Free energy of the hard-core lattice gas on the Union Jack lattice

The infinite Union Jack lattice has sites A and B in each cell (x,y). The bonds are A–A(1,0), A–A(0,1), A–B, A–B(−1,0), A–B(0,−1), A–B(−1,−1) and their translates, where a bare letter means cell 0. Each site holds n = 0 or 1 particles. The Boltzmann weight has a factor (1 − nᵢnⱼ) for each bond and (1/2)^nᵢ for each site. Z sums these weights on a box of N sites with free boundaries. Bound p = lim (ln Z)/N, which is −βf per site.

Bounds are rounded outwards (lower ones down, upper ones up). Gaps and percentages come from the printed numbers, unless stated otherwise.

Give the states 0, 1 independent probabilities (1, 0) on A; (2/3, 1/3) on B, which breaks no exclusion. By Gibbs–Bogoliubov, p is at least any state's entropy plus its mean log weight, here 0.3183 + (1/6) ln(1/2), so p ≥ 0.2027.

Order the sites by y, then x, then letter, and write the weight as a product of one factor W per site, which depends on that site and on a few earlier ones, its shield. Summing over the last site turns its W into a number R(shield), and so on backwards, so each site multiplies Z by between min R and max R. Moving a positive factor from some sites in one W to their translates in another leaves p unchanged, and can make R more even. Each site is numbered 0, and its shield 1, 2, … is the first k of its list, but always includes those before the semicolon, with which it interacts.
A: B(−1,0), A(−1,0), B(0,−1), A(0,−1), B(−1,−1); B(1,−1), A(1,−1), B(2,−1), B(−2,0), A(2,−1), B(3,−1), B(−3,0), A(3,−1), A(−2,0)
B: A; B(−1,0), B(1,−1), A(1,−1), B(0,−1), B(2,−1), A(2,−1), B(−2,0), A(−1,0), B(3,−1), A(3,−1), B(−3,0), A(−2,0), B(4,−1)
States that break an exclusion within the shield cannot occur, and are left out.

With nothing moved, only the sites that interact with site 0 matter.
A: With the exclusion already obeyed on 1–2, 3–4, 2–5 and 4–5, W = (1 − n₀n₁)(1 − n₀n₂)(1 − n₀n₃)(1 − n₀n₄)(1 − n₀n₅) · (1/2)^n₀, so R(00000) = 1 + 1/2 = 3/2, and otherwise R = 1.
B: W = (1 − n₀n₁) · (1/2)^n₀, so R(0) = 1 + 1/2 = 3/2, R(1) = 1.
Hence 1 × 1 ≤ e^(2p) ≤ 3/2 × 3/2, and 0.000 ≤ p ≤ 0.406.

At k = 1, move factors from 2 of A to 0 of A; 4 of A to 0 of A; 1 of A to 0 of B; 3 of A to 0 of B; 5 of A to 0 of B and 1 of B to 0 of A.
A: With the exclusion already obeyed on 1–2, 3–4, 2–5 and 4–5, W = (1 − n₀n₁)(1 − n₀n₂)(1 − n₀n₃)(1 − n₀n₄)(1 − n₀n₅) · (1/2)^n₀ · (15/17)^(2n₀ − n₂ − n₄) · (13/12)^(n₁ + n₃ + n₅) · (13/18)^n₀, so R(00000) = 1.281, R(00001) = R(00100) = R(10000) = 1.083, R(00010) = R(01000) = 1.133, R(00101) = R(10001) = R(10100) = 1.174, R(01010) = 1.284, R(01100) = R(10010) = 1.228, R(10101) = 1.271.
B: W = (1 − n₀n₁) · (1/2)^n₀ · (12/13)^(3n₀) · (18/13)^n₁, so R(0) = 1 + 0.393 = 1.393, R(1) = 1.385.
Hence, rounding outwards, 1.083 × 1.384 ≤ e^(2p) ≤ 1.285 × 1.394, and 0.202 ≤ p ≤ 0.292.

Next, arbitrary moved factors are optimized for each side separately, the lower one by a local search. The upper bound is then the Markov entropy decomposition, which replaces the entropy per site by that of a site given its shield. Gaps are relative to Δ ≈ 0.246, the midpoint of the best bounds.
k | shield states | p ≥ | p ≤ | gap/Δ | time
1 | 15 | 0.226 | 0.289 | 26% | 0.2 s
2 | 16 | 0.231 | 0.268 | 15% | 0.2 s
3 | 19 | 0.236 | 0.268 | 13% | 0.2 s
4 | 22 | 0.238 | 0.268 | 12% | 0.2 s
6 | 52 | 0.2438 | 0.2517 | 3.2% | 0.2 s
8 | 124 | 0.2446 | 0.2471 | 1.0% | 0.4 s
10 | 281 | 0.24599 | 0.24653 | 0.22% | 0.6 s
12 | 890 | 0.24612 | 0.24643 | 0.13% | 2 s
14 | 1,648 | 0.246179 | 0.246252 | 0.030% | 8 s

Adding B(−1,0) for B at k = 2 divides the gap by 1.7, while adding A(1,−1) for B at k = 4 removes 6.3% of it. The Bethe approximation, 0.2515, lies 2.1% of Δ above the best upper bound. At k = 10, the upper bound is 0.406 with nothing moved, 0.2886 with one-site factors, 0.25033 with pairs, 0.24667 with triples and 0.24653 with four-site factors, as with all factors. Leaving one site that doesn't interact with site 0 out of a k = 10 shield raises the unrounded upper bound by these shares of Δ: for A, B(1,−1) 2.0%, A(1,−1) 2.0%, B(2,−1) 0.0017%, B(−2,0) 0.085%, A(2,−1) 0.0010%; for B, B(−1,0) 2.8%, B(1,−1) 4.7%, A(1,−1) 3.0%, B(0,−1) 5.5%, B(2,−1) 0.23%, A(2,−1) 0.11%, B(−2,0) 0.21%, A(−1,0) 0.11%, B(3,−1) 0.0076%.

The local distribution that attains the k = 14 upper bound has, uncertified, ⟨nᵢ⟩ = 0.157, against 0.167 in the product state. With the weight (1/2)^(nᵢ) changed to w^(nᵢ), w = 25/51 gives p ≤ 0.243157 and w = 51/100 gives p ≤ 0.249378. As p is convex in ln w, with slope ⟨nᵢ⟩, chords to p ≥ 0.246179 prove 0.1526 ≤ ⟨nᵢ⟩ ≤ 0.1616, averaged over sites. For the entropy s = p − ⟨nᵢ⟩ ln(1/2) that means 0.3519 ≤ s ≤ 0.3583, out of ln 2 = 0.693.